Bound states of a waveguide link with two leads

· A B · ↑ · · ·
· C D E F · · ·
G H I J K L · ·
· M · N O P Q ·
R S · · · · T U
↓ · · · · · V ·

A to V are unit squares. Each arrow continues its row or column to infinity. With hard walls, bound the eigenvalues λₙ of −∇² below the continuum.

Bounds are rounded outwards (lower ones down, upper ones up). Gaps and binding energies come from the printed numbers.

The leads are 1 wide, so the continuum's edge is π² = 9.869604. Cutting off the leads and separating these pieces, with Neumann conditions on all sides that aren't entirely wall, can only lower any level that lies below the edge:

piece | size | hard on | levels/π²
AB | 2×1 | left, right, top | (1/2)² + (1/2)² = 1/2; too high: 1 + (1/2)² = 5/4
CDEF | 4×1 | left, right | (1/4)² + 0 = 1/16; (1/2)² + 0 = 1/4; (3/4)² + 0 = 9/16; too high: 1 + 0 = 1
G | 1×1 | left, bottom, top | too high: (1/2)² + 1 = 5/4
HI | 2×1 | no side | 0 + 0 = 0; (1/2)² + 0 = 1/4; too high: 0 + 1 = 1
JKNO | 2×2 | bottom | 0 + (1/4)² = 1/16; (1/2)² + (1/4)² = 5/16; 0 + (3/4)² = 9/16; (1/2)² + (3/4)² = 13/16; too high: 1 + (1/4)² = 17/16
LP | 1×2 | bottom, top | 0 + (1/2)² = 1/4; too high: 0 + 1 = 1
M | 1×1 | left, right | too high: 1 + 0 = 1
Q | 1×1 | right, top | (1/2)² + (1/2)² = 1/2; too high: (1/2)² + (3/2)² = 5/2
RS, TU | 2×1 | left, right | (1/2)² + 0 = 1/4; too high: 1 + 0 = 1
V | 1×1 | left, right, bottom | too high: 1 + (1/2)² = 5/4

With 14 values below 1, at most 14 levels lie there. Hard walls around ABCDHI (2×3, with 13/36 and 25/36) and JKLNOP (3×2, with 13/36 and 25/36) prove at least four.

Cut each lead off. A hard wall at the cut raises the levels. A Robin wall with the coefficient κ = √(t − ε), where t is that lead's threshold, can only lower any level that lies below the energy ε. With ε at the edge, finite elements (Lehmann–Goerisch from below, Ritz from above) bracket the count:

lead kept, in widths | Robin levels ≥ | hard levels ≤ | count | time
0 | 2.023, 2.930, 4.594, 5.844, 6.358, 6.743, 7.713, 7.824, 9.458, 9.735, 10.18 | 2.075, 2.947, 4.692, 5.908, 6.702, 7.032, 7.825, 9.272, 9.671, 10.27 | 9 to 10 | 0.8 s
1/2 | 2.051, 2.938, 4.650, 5.884, 6.591, 6.778, 7.821, 8.339, 9.471, 9.819, 10.17 | 2.054, 2.941, 4.658, 5.892, 6.647, 6.821, 7.824, 8.775, 9.518, 10.13 | 9 to 10 | 1.0 s
3/2 | 2.052, 2.939, 4.653, 5.888, 6.620, 6.794, 7.822, 8.510, 9.479, 9.832, 10.14 | 2.053, 2.940, 4.655, 5.889, 6.623, 6.797, 7.823, 8.553, 9.492, 9.994 | 9 to 10 | 0.9 s

Putting ε at each level gives the lower bounds below, and trial tails that decay at the rate κ give the upper ones. Binding is the edge minus the upper bound.

n | κ | lower | upper | binding/edge | gap/binding
1 | 2.795 | 2.05267 | 2.05269 | 79.2% | 0.00026%
2 | 2.632 | 2.93950 | 2.93952 | 70.2% | 0.00029%
3 | 2.283 | 4.65391 | 4.65394 | 52.8% | 0.00058%
4 | 1.995 | 5.88818 | 5.88832 | 40.3% | 0.0035%
5 | 1.801 | 6.62174 | 6.62184 | 32.9% | 0.0031%
6 | 1.753 | 6.79537 | 6.79552 | 31.1% | 0.0049%
7 | 1.43 | 7.82211 | 7.82271 | 20.7% | 0.029%
8 | 1.156 | 8.53060 | 8.53102 | 13.6% | 0.031%
9 | 0.6199 | 9.48508 | 9.48517 | 3.90% | 0.023%
10 | 0.116 | 9.856025 | 9.856112 | 0.14% | 0.64%

So exactly ten levels lie below the edge, and the hard walls miss one. The maps give the trial probabilities in percent (uncertified), with the sign of ψ, or ± where both signs matter.

n = 1, with under 1% in the leads:
 ·  1  1  ·  ·  ·  ·  ·
 ·  4 14 12  5  ·  ·  ·
<1  3 10 22 16  2  ·  ·
 · <1  ·  3  6  1 <1  ·
<1 <1  ·  ·  ·  · <1 <1
 ·  ·  ·  ·  ·  · <1  ·

n = 2, with under 1% in the leads:
  ·  +3  +4   ·   ·   ·   ·   ·
  · +14 +20  ±1  −2   ·   ·   ·
 <1  +8  +8  −5 −16  −4   ·   ·
  ·  <1   ·  −3  −9  −3  <1   ·
 <1  <1   ·   ·   ·   ·  <1  <1
  ·   ·   ·   ·   ·   ·  <1   ·

n = 3, with under 1% in the leads:
  ·  +3  +2   ·   ·   ·   ·   ·
  ·  +7  ±4 −14  −4   ·   ·   ·
 <1  +3  ±3 −13  ±9 +10   ·   ·
  ·  <1   ·  <1 +13 +14  +1   ·
 <1  <1   ·   ·   ·   ·  <1  <1
  ·   ·   ·   ·   ·   ·  <1   ·

n = 4, with under 1% in the leads:
  · −14 −16   ·   ·   ·   ·   ·
  ·  ±8 ±10  −2  −2   ·   ·   ·
 +2 +28 +13  ±1  −1  <1   ·   ·
  ·  +3   ·  <1  <1  <1  <1   ·
 <1  <1   ·   ·   ·   ·  <1  <1
  ·   ·   ·   ·   ·   ·  <1   ·

n = 5, with 1% in the leads:
  ·  +1  +1   ·   ·   ·   ·   ·
  ·  <1  ±1  −8 −14   ·   ·   ·
 <1  −1  <1 +14  ±8  −8   ·   ·
  ·  <1   · +21 +10  −9  −2   ·
 <1  <1   ·   ·   ·   ·  −1  <1
  ·   ·   ·   ·   ·   ·  <1   ·

n = 6, with 1% in the leads:
  ·  +2  <1   ·   ·   ·   ·   ·
  ·  +6 −10  ±6 +13   ·   ·   ·
 +2 +14  −9  ±6  +9  −3   ·   ·
  ·  +2   ·  <1  −2 −10  −3   ·
 <1  <1   ·   ·   ·   ·  −2  <1
  ·   ·   ·   ·   ·   ·  <1   ·

n = 7, with under 1% in the leads:
  ·  +1  <1   ·   ·   ·   ·   ·
  ·  <1  −1  <1  <1   ·   ·   ·
 <1  +1  −1  +2  ±1  −2   ·   ·
  ·  <1   ·  +1  ±1  ±2 +18   ·
 <1  <1   ·   ·   ·   · +53 +10
  ·   ·   ·   ·   ·   ·  +6   ·

n = 8, with 13% in the leads:
  ·  <1  +1   ·   ·   ·   ·   ·
  ·  −1  <1  <1  <1   ·   ·   ·
 <1  ±1  <1  <1  <1  <1   ·   ·
  · +10   ·  <1  <1  <1  <1   ·
+37 +37   ·   ·   ·   ·  <1  <1
  ·   ·   ·   ·   ·   ·  <1   ·

n = 9, with 2% in the leads:
  ·  +7  +3   ·   ·   ·   ·   ·
  ·  ±2 −10  +3  −2   ·   ·   ·
 +3  +9  ±4  +9  −9  ±2   ·   ·
  ·  +3   ·  ±1  ±2 +13  +4   ·
 −2  <1   ·   ·   ·   ·  −6  −2
  ·   ·   ·   ·   ·   ·  −2   ·

n = 10, with 62% in the leads:
 · −1 <1  ·  ·  ·  ·  ·
 · <1 +1 +2 +8  ·  ·  ·
<1 <1 <1 −3 −7 −3  ·  ·
 · <1  · +5 +7 +1 <1  ·
<1 <1  ·  ·  ·  · <1 <1
 ·  ·  ·  ·  ·  · <1  ·